Positive operators on three qubits: is AB + BA ≥ 0?

X, Y, Z are Pauli matrices, and a string is a product of them. Show that A and B are nonnegative, and decide whether AB + BA ≥ 0, as it would be for numbers.
  (a) A = 6 − 3X₁ + X₁Z₂ − Y₁Y₂; B = 11 + 4Z₁ − 3Z₂ + 4Z₂Z₃
  (b) A = 7 − 3X₁ + X₁Z₂ + 3Y₁Y₂; B = 9 + 3Z₁ − 3Z₂ − 3Z₂Z₃
  (c) A = 7 + 2X₁ + 4X₁Z₂ − Y₁Y₂; B = 4 − Z₁ + 2Z₂ − Z₂Z₃
  (d) A = 6 − 3X₁ + X₁Z₂ + 4Y₁Y₂; B = 10 − 3Z₁ − 3Z₂ − 4Z₂Z₃

Bounds are rounded outwards (lower ones down, upper ones up).

(a) A sum Σ aP of mutually anticommuting strings squares to Σ a², so it is at least −√(Σ a²). Splitting the terms into such groups,
  −3X₁ − Y₁Y₂ ≥ −√(9 + 1) = −√10
  X₁Z₂ ≥ −1
and A ≥ 5 − √10 ≥ 1.83. Likewise
  4Z₁ − 3Z₂ + 4Z₂Z₃ ≥ −11 (term by term)
and B ≥ 0. If A and B commuted, that would settle it. But AB − BA = 24iY₁ − 8iY₁Z₂ − 8iX₁Y₂ + 6iY₁X₂ − 8iY₁X₂Z₃.

Anticommuting pairs drop out of the symmetric product: AB + BA = 132 + 40X₁Z₂ − 24X₁Z₂Z₃ − 72X₁ + 8X₁Z₃ − 22Y₁Y₂ + 48Z₁ − 36Z₂ + 48Z₂Z₃. The question is whether M = AB + BA = 132 + 2H is nonnegative, where H = 20X₁Z₂ − 12X₁Z₂Z₃ − 36X₁ + 4X₁Z₃ − 11Y₁Y₂ + 24Z₁ − 18Z₂ + 24Z₂Z₃.

Take the state (unnormalized, with Z = 1 on ↑):
  |↑↑↓⟩ + |↑↓↓⟩ + 7|↓↑↓⟩ + |↓↓↓⟩ on sites 1, 2 and 3, with ⟨X₁⟩ = 4/13, ⟨Z₁⟩ = ⟨Z₂Z₃⟩ = −12/13, ⟨Z₂⟩ = 12/13, ⟨X₁Z₂⟩ = ⟨Y₁Y₂⟩ = 3/13, ⟨X₁Z₃⟩ = −4/13, ⟨X₁Z₂Z₃⟩ = −3/13
This gives ⟨H⟩ = 20·(3/13) − 12·(−3/13) − 36·(4/13) + 4·(−4/13) − 11·(3/13) + 24·(−12/13) − 18·(12/13) + 24·(−12/13) = −889/13 ≤ −68.3846. Then ⟨M⟩ = 132 + 2·(−889/13) = −62/13 ≤ −4.7692, so the inequality is false. M's least eigenvalue (uncertified) is about −5.085.

(b) Grouping the terms,
  −3X₁ + 3Y₁Y₂ ≥ −√(9 + 9) = −3√2
  X₁Z₂ ≥ −1
and A ≥ 6 − 3√2 ≥ 1.75. Likewise
  3Z₁ − 3Z₂ − 3Z₂Z₃ ≥ −9 (term by term)
and B ≥ 0. But AB − BA = 18iY₁ − 6iY₁Z₂ + 18iX₁Y₂ − 18iY₁X₂ − 18iY₁X₂Z₃.

Now AB + BA = 126 + 36X₁Z₂ + 18X₁Z₂Z₃ − 60X₁ − 6X₁Z₃ + 54Y₁Y₂ + 42Z₁ − 42Z₂ − 42Z₂Z₃. The question is whether M = AB + BA = 126 + 6H is nonnegative, where H = 6X₁Z₂ + 3X₁Z₂Z₃ − 10X₁ − X₁Z₃ + 9Y₁Y₂ + 7Z₁ − 7Z₂ − 7Z₂Z₃.

Take the state:
  2|↑↓↑⟩ − 7|↓↑↑⟩ + |↓↓↑⟩ on sites 1, 2 and 3, with ⟨X₁⟩ = ⟨X₁Z₃⟩ = 2/27, ⟨Z₁⟩ = −23/27, ⟨Z₂⟩ = ⟨Z₂Z₃⟩ = 22/27, ⟨X₁Z₂⟩ = ⟨X₁Z₂Z₃⟩ = −2/27, ⟨Y₁Y₂⟩ = −14/27
This gives ⟨H⟩ = 6·(−2/27) + 3·(−2/27) − 10·(2/27) − 2/27 + 9·(−14/27) + 7·(−23/27) − 7·(22/27) − 7·(22/27) = −635/27 ≤ −23.5185. Then ⟨M⟩ = 126 + 6·(−635/27) = −136/9 ≤ −15.1111, so the inequality is false. M's least eigenvalue is about −15.477.

(c) Grouping the terms,
  2X₁ − Y₁Y₂ ≥ −√(4 + 1) = −√5
  4X₁Z₂ ≥ −4
and A ≥ 3 − √5 ≥ 0.76. Likewise
  −Z₁ + 2Z₂ − Z₂Z₃ ≥ −4 (term by term)
and B ≥ 0. But AB − BA = 4iY₁ + 8iY₁Z₂ + 2iX₁Y₂ − 4iY₁X₂ + 2iY₁X₂Z₃.

Now AB + BA = 56 + 40X₁Z₂ − 4X₁Z₂Z₃ + 32X₁ − 8X₁Z₃ − 8Y₁Y₂ − 14Z₁ + 28Z₂ − 14Z₂Z₃. The question is whether M = AB + BA = 56 + 2H is nonnegative, where H = 20X₁Z₂ − 2X₁Z₂Z₃ + 16X₁ − 4X₁Z₃ − 4Y₁Y₂ − 7Z₁ + 14Z₂ − 7Z₂Z₃.

Take the state:
  |↑↑↓⟩ − 4|↑↓↓⟩ − |↓↑↓⟩ − |↓↓↓⟩ on sites 1, 2 and 3, with ⟨X₁⟩ = 6/19, ⟨Z₁⟩ = ⟨Z₂Z₃⟩ = 15/19, ⟨Z₂⟩ = −15/19, ⟨X₁Z₂⟩ = −10/19, ⟨X₁Z₃⟩ = −6/19, ⟨Y₁Y₂⟩ = ⟨X₁Z₂Z₃⟩ = 10/19
This gives ⟨H⟩ = 20·(−10/19) − 2·(10/19) + 16·(6/19) − 4·(−6/19) − 4·(10/19) − 7·(15/19) + 14·(−15/19) − 7·(15/19) = −560/19 ≤ −29.4736. Then ⟨M⟩ = 56 + 2·(−560/19) = −56/19 ≤ −2.9473, so the inequality is false. M's least eigenvalue is about −3.064.

(d) Grouping the terms,
  −3X₁ + 4Y₁Y₂ ≥ −√(9 + 16) = −5
  X₁Z₂ ≥ −1
and A ≥ 0. Likewise
  −3Z₁ − 3Z₂ − 4Z₂Z₃ ≥ −10 (term by term)
and B ≥ 0. But AB − BA = −18iY₁ + 6iY₁Z₂ − 24iX₁Y₂ − 24iY₁X₂ − 32iY₁X₂Z₃.

Now AB + BA = 120 + 38X₁Z₂ + 24X₁Z₂Z₃ − 66X₁ − 8X₁Z₃ + 80Y₁Y₂ − 36Z₁ − 36Z₂ − 48Z₂Z₃. The question is whether M = AB + BA = 120 + 2H is nonnegative, where H = 19X₁Z₂ + 12X₁Z₂Z₃ − 33X₁ − 4X₁Z₃ + 40Y₁Y₂ − 18Z₁ − 18Z₂ − 24Z₂Z₃.

Take the state:
  4|↑↑↑⟩ + 2|↑↓↑⟩ − |↓↑↑⟩ + 2|↓↓↑⟩ on sites 1, 2 and 3, with ⟨X₁⟩ = ⟨X₁Z₃⟩ = 0, ⟨Z₁⟩ = 3/5, ⟨Z₂⟩ = ⟨Z₂Z₃⟩ = 9/25, ⟨X₁Z₂⟩ = ⟨X₁Z₂Z₃⟩ = −16/25, ⟨Y₁Y₂⟩ = −4/5
This gives ⟨H⟩ = 19·(−16/25) + 12·(−16/25) + 40·(−4/5) − 18·(3/5) − 18·(9/25) − 24·(9/25) = −77.76. Then ⟨M⟩ = 120 + 2·(−77.76) = −35.52, so the inequality is false. M's least eigenvalue is about −36.363.